Deep tunnelling of CD₃ in 1,1-difluoropropane

The CD₃ group of 1,1-difluoropropane (SMILES CCC(F)F), with the dihedral H–C–C–C near 60°, turns about its C–C bond. In cm⁻¹, on 2π-periodic functions,

H = −2.9 d²/dφ² + V, V = 983(1 − cos 3φ)/2 + 4(1 − cos 6φ)/2.

V was fitted to MP2/def2-TZVP energies along a relaxed scan, and F = 2.9 comes from the reduced moment of inertia; the rounded numbers define H.

The ground state, of energy E₀, has period 2π/3. The lowest level whose state gains a phase exp(2πi/3) over that angle lies higher by δ. Bound δ without subtracting two energies. All claims are about this model, not about experiment.

Bounds on E₀, δ and the integrals M and R are rounded outwards (lower ones down, upper ones up), but the tabulated q± and ψ± to the nearest. Ratios, percentages and bounds on δ come from the printed numbers.

Put θ = 3φ, let ψ be the ground state, and write M = ∫ψ² dθ and R = ∫ψ⁻² dθ over one period. Write the other state as fψ, with f(θ + 2π) = exp(2πi/3)f(θ). Then δ = min 26.1∫ψ²|f′|²/∫ψ²|f|². Over any period f changes by √3|f|, so by Cauchy–Schwarz 3|f|² ≤ R∫ψ²|f′|², and δ ≥ 78.3/(MR). Since 4·4 < 983, V rises all the way from θ = 0 to π, and ψ falls. Now try f = 1 + (exp(2πi/3) − 1)t, with t(θ) = R⁻¹∫₀^θ ψ⁻². It has |f|² = 1 − 3t(1 − t), and ψ²t ≤ θ/R up to π, so ∫ψ²|f|² ≥ M − 3π²/R and δ ≤ 78.3/(MR − 3π²).

A rough E₀ is enough. With c = cos θ, exp(2.96c) has local energy 266.8222 − 414.244c + 224.6778c² ≥ 75.8, which is Barta's lower bound. The state cos^12(θ/2) has ⟨c⟩ = 12/13 and energy 26.1·12²/92 + 983/26 + 4·25/(13·14) ≈ 40.85 + 37.81 + 0.55. So 75.8 ≤ E₀ ≤ 79.3.

Start at the barrier top with ψ = 1, ψ′ = 0, and follow ψ″ = qψ, q = (V − E₀)/26.1, into the well. By Sturm's comparison a larger q makes ψ larger. On 4 steps of 45°, use q₊ = (max V − 75.8)/26.1 or q₋ = (min V − 79.3)/26.1, with values of ψ± at each step's end:

θ | V | q₋ | q₊ | ψ₋ | ψ₊
180° to 135° | 983.0 to 841.0 | 29.19 | 34.76 | 34.8 | 51.3
135° to 90° | 841.0 to 495.5 | 15.95 | 29.32 | 942 | 3760
90° to 45° | 495.5 to 146.0 | 2.554 | 16.08 | 5580 | 103000
45° to 0° | 146.0 to 0.0 | −3.038 | 2.688 | held | 624000

The first entries are cosh(5.402π/4) and cosh(5.896π/4). ψ₋ is held constant from the step on which it would turn down, since the true ψ keeps rising. Integrating exactly, M ≤ 2∫ψ₊² ≤ 1.99×10¹¹ and R ≤ 2∫ψ₋⁻² ≤ 0.371, which already proves δ ≥ 1.06×10⁻⁹ cm⁻¹. The table refines the steps, and its starred rows use 78.995 ≤ E₀ ≤ 78.996, from 13 plane waves and a Schur complement.

steps | M | R | δ | upper/lower | time
4 | [6.50×10⁷, 1.99×10¹¹] | [0.339, 0.371] | [1.06×10⁻⁹, 3.56×10⁻⁶] | 3400 | 1 ms
20 | [2.72×10⁹, 1.42×10¹⁰] | [0.3395, 0.3418] | [1.61×10⁻⁸, 8.48×10⁻⁸] | 5.3 | 2 ms
100 | [5.12×10⁹, 7.72×10⁹] | [0.33978, 0.34070] | [2.97×10⁻⁸, 4.51×10⁻⁸] | 1.52 | 7 ms
500 | [5.80×10⁹, 6.83×10⁹] | [0.33986, 0.34059] | [3.36×10⁻⁸, 3.98×10⁻⁸] | 1.18 | 30 ms
2500 | [5.95×10⁹, 6.66×10⁹] | [0.33988, 0.34057] | [3.45×10⁻⁸, 3.88×10⁻⁸] | 1.12 | 200 ms
2500* | [6.004×10⁹, 6.080×10⁹] | [0.340492, 0.340503] | [3.782×10⁻⁸, 3.831×10⁻⁸] | 1.013 | 200 ms
20000* | [6.0367×10⁹, 6.0463×10⁹] | [0.3404969, 0.3404984] | [3.8032×10⁻⁸, 3.8094×10⁻⁸] | 1.0016 | 1.7 s

At 2500 steps the rough E₀ accounts for 89% of ln(upper/lower). In the end E₀ is known to 0.001 cm⁻¹ and δ to 6.2×10⁻¹¹, or 0.16% of itself; subtraction would need both levels to 13 digits (uncertified, it gives 3.8063×10⁻⁸). Half a tunnelling period of the CD₃ group in 1,1-difluoropropane is about 0.00044 s. Mathieu's deep-well formula 156.6·√(2/π)·s^(3/4)·exp(−4√s), with s = 983/26.1 ≈ 37.6628 and the term 4(1 − cos 6φ)/2 ignored, gives 4.15×10⁻⁸, or 1.09 times the lower bound.

Gaps and ratios use the printed bounds unless stated. Intermediate decimals and uncertified values are each rounded from full precision. The final bounds are the row with 20000 steps, and the worked staircase is the first row.